Anticommutation bounds for Ising bonds with mixed axes on a pair of butterflies linked at the bodies

With Pauli matrices X, Y, Z on 8 sites, H is the sum of
−XᵢXⱼ on i–j = 1–3, 1–4, 1–5, 2–3, 2–4, 2–6, 5–7, 5–8, 6–7, 6–8
−3ZᵢZⱼ on i–j = 1–2, 5–6
Bound its lowest eigenvalue E₀.

Bounds, including those on the stars' eigenvalues, are rounded outwards (lower ones down, upper ones up). Percentages come from the printed bounds.

The 12 terms alone give E₀ ≥ −10×1 − 2×3 = −16. If strings P anticommute in pairs, (Σ cP)² = Σ c². Split H into such groups, and add up their minima:
  −X₁X₃ − 3Z₁Z₂ ≥ −√10
  −X₅X₇ − 3Z₅Z₆ ≥ −√10
  the 8 terms left, one by one, ≥ −8
So E₀ ≥ −2×√10 − 8×1 ≥ −14.325.

Halving some terms between two groups does better:
  −X₁X₃ − 1.5Z₁Z₂ ≥ −√3.25
  −X₂X₃ − 1.5Z₁Z₂ ≥ −√3.25
  −X₂X₆ − 1.5Z₅Z₆ ≥ −√3.25
  −X₆X₇ − 1.5Z₅Z₆ ≥ −√3.25
  the 6 terms left, one by one, ≥ −6
So E₀ ≥ −4×√3.25 − 6×1 ≥ −13.212.

Or split H into stars, each with half of each of one site's bonds. Their lowest eigenvalues are at least −2.122 for {1,2,5,6} and −1 for {3,4,7,8}, so E₀ ≥ −12.488.

From above, take a stabilizer state with X₁X₃ = X₁X₄ = X₁X₅ = X₂X₃ = X₂X₆ = X₅X₇ = X₅X₈ = +1. Then X₂X₄ = X₁X₃·X₁X₄·X₂X₃ = +1, X₆X₇ = X₁X₃·X₁X₅·X₂X₃·X₂X₆·X₅X₇ = +1 and X₆X₈ = X₁X₃·X₁X₅·X₂X₃·X₂X₆·X₅X₈ = +1. The other 2 terms average 0, as each anticommutes with one of these (Z₁Z₂ with X₁X₃, Z₅Z₆ with X₁X₅). So E₀ ≤ −10×1 = −10.

Diagonalization certifies −11.44952 ≤ E₀ ≤ −11.44951. Relative to that upper bound, the groups are 15% off, the stars 9.1% and the stabilizer state 13%. A moment bound minimizes ⟨H⟩ requiring only ⟨O†O⟩ ≥ 0, for O in the span of 1 and:
  the 24 single Paulis (9 moments after symmetry): no gain over −16
  the 12 terms, knowing only which anticommute (Lovász): E₀ ≥ −11.662, 1.9% off
  the terms, with their true products (13 moments): E₀ ≥ −11.662, 1.9% off
  + all strings on a site or bond (28 moments): E₀ ≥ −11.475, 0.22% off
  + products of touching terms (41 moments): E₀ ≥ −11.44952, <0.001% off
  + products of any two terms (55 moments, 0.1 s): E₀ ≥ −11.44952, <0.001% off

Uncertified means of each type of term:
term | Lovász | last relaxation | a ground state
XX | 0.858 | 0.866 | 0.866
ZZ | 0.514 | 0.466 | 0.466